Quenched free energy of a disordered hard-core gas on a ladder

No two neighbouring sites of an infinite two-leg ladder may both be occupied. A step adds a rung, with weight u for a particle on the first leg, v for one on the second, or w if it is empty. Steps are independently of type A with (u, w) = (1, 2) or B with (u, w) = (2, 1), with probabilities 3/4 and 1/4, and v = 1 throughout. Bound γ = lim ⟨ln Z⟩/N = −βf per step.

Bounds are rounded outwards (lower ones down, upper ones up), and the gaps between them come from the printed numbers.

The state is the last rung, 00, 10 or 01. From the old state (row) to the new (column), the transfer matrices are A = [2 1 1; 2 0 1; 2 1 0] and B = [1 2 1; 1 0 1; 1 2 0].

By Jensen, averaging Z itself bounds γ from above: (3/4)A + (1/4)B = [7 5 4; 7 0 4; 7 5 0]/4 has the characteristic polynomial 16λ³ − 28λ² − 83λ − 35 and top eigenvalue 3.44184, so γ ≤ 1.2361. Multiplying each type's matrix by some c > 0 only adds ⟨ln c⟩ to γ, but can improve this annealed bound (Morita). Annealing shifts the types' frequencies to 0.779 and 0.221, and c = (6, 7) counters that. It gives [43 32 25; 43 0 25; 43 32 0]/4, with eigenvalue 21.4119, and subtracting (3/4) ln 6 + (1/4) ln 7 leaves γ ≤ 1.2337. Such weights on runs of 2, 3 and 4 steps give 1.2335268, 1.2335197 and 1.2335192. From below, ln Z is convex in the entries' logarithms, so each entry may be replaced by its geometric mean: [1.6818 1.1892 1; 1.6818 0 1; 1.6818 1.1892 0] has eigenvalue 3.3267, and γ ≥ 1.2019.

End the product of matrices with the column e = (4, 3, 3), which doesn't change γ. A step M after the k steps W multiplies Z by a weighted mean of the ratios of WMe's components to We's, whatever came earlier. So the mean logarithms of the least and greatest ratio bound γ.
k = 0: Ae = (14, 11, 11): 7/2 to 11/3; Be = (13, 7, 10): 7/3 to 10/3. So (3/4) ln(7/2) + (1/4) ln(7/3) ≤ γ ≤ (3/4) ln(11/3) + (1/4) ln(10/3), or 1.151 ≤ γ ≤ 1.276.
k = 1: AAe = (50, 39, 39): 39/11 to 25/7; ABe = (43, 36, 33): 3 to 36/11; BAe = (47, 25, 36): 25/7 to 47/13; BBe = (37, 23, 27): 27/10 to 23/7. So (9/16) ln(39/11) + (3/16) ln 3 + (3/16) ln(25/7) + (1/16) ln(27/10) ≤ γ ≤ (9/16) ln(25/7) + (3/16) ln(36/11) + (3/16) ln(47/13) + (1/16) ln(23/7), or 1.218 ≤ γ ≤ 1.254.
k = 2: AAAe = (178, 139, 139): 89/25 to 139/39; AABe = (155, 119, 122): 119/39 to 122/39; ABAe = (155, 130, 119): 155/43 to 65/18; ABBe = (124, 101, 97): 101/36 to 97/33; BAAe = (167, 89, 128): 167/47 to 89/25; BABe = (148, 76, 115): 76/25 to 115/36; BBAe = (133, 83, 97): 97/27 to 83/23; BBBe = (110, 64, 83): 64/23 to 83/27. So 1.227 ≤ γ ≤ 1.239.
k = 3: AAAAe = (634, 495, 495): 495/139 to 317/89; AAABe = (551, 432, 429): 429/139 to 432/139; AABAe = (559, 429, 440): 429/119 to 220/61; AABBe = (446, 345, 349): 349/122 to 345/119; ABAAe = (551, 462, 423): 231/65 to 551/155; ABABe = (487, 411, 372): 372/119 to 411/130; ABBAe = (446, 363, 349): 363/101 to 349/97; ABBBe = (367, 303, 284): 284/97 to 3; BAAAe = (595, 317, 456): 317/89 to 595/167; BAABe = (515, 277, 393): 393/128 to 277/89; BABAe = (534, 274, 415): 137/38 to 83/23; BABBe = (423, 221, 326): 326/115 to 221/76; BBAAe = (473, 295, 345): 295/83 to 345/97; BBABe = (415, 263, 300): 300/97 to 263/83; BBBAe = (396, 230, 299): 115/32 to 299/83; BBBBe = (321, 193, 238): 238/83 to 193/64. So 1.2319 ≤ γ ≤ 1.2354.

Gaps are relative to the plain annealed bound's excess over the last row's midpoint, 0.0026.
k | sequences | γ ≥ | γ ≤ | gap | time
3 | 16 | 1.2319 | 1.2354 | 135% | <0.01 s
4 | 32 | 1.2329 | 1.2341 | 46% | <0.01 s
5 | 64 | 1.23334 | 1.23372 | 15% | <0.01 s
6 | 128 | 1.23345 | 1.23358 | 5.0% | <0.01 s
7 | 256 | 1.233500 | 1.233540 | 1.5% | <0.01 s
8 | 512 | 1.233512 | 1.233526 | 0.54% | <0.01 s
10 | 2,048 | 1.2335183 | 1.2335198 | 0.058% | 0.01 s
12 | 8,192 | 1.23351898 | 1.23351914 | 0.0062% | 0.05 s

The periodic chain AABA = [94 25 36; 72 20 27; 74 19 29] grows at 1.2381 per step, above γ. Long pure stretches, with eigenvalues (3 + √17)/2 and 2.9354, give 1.2219, below γ.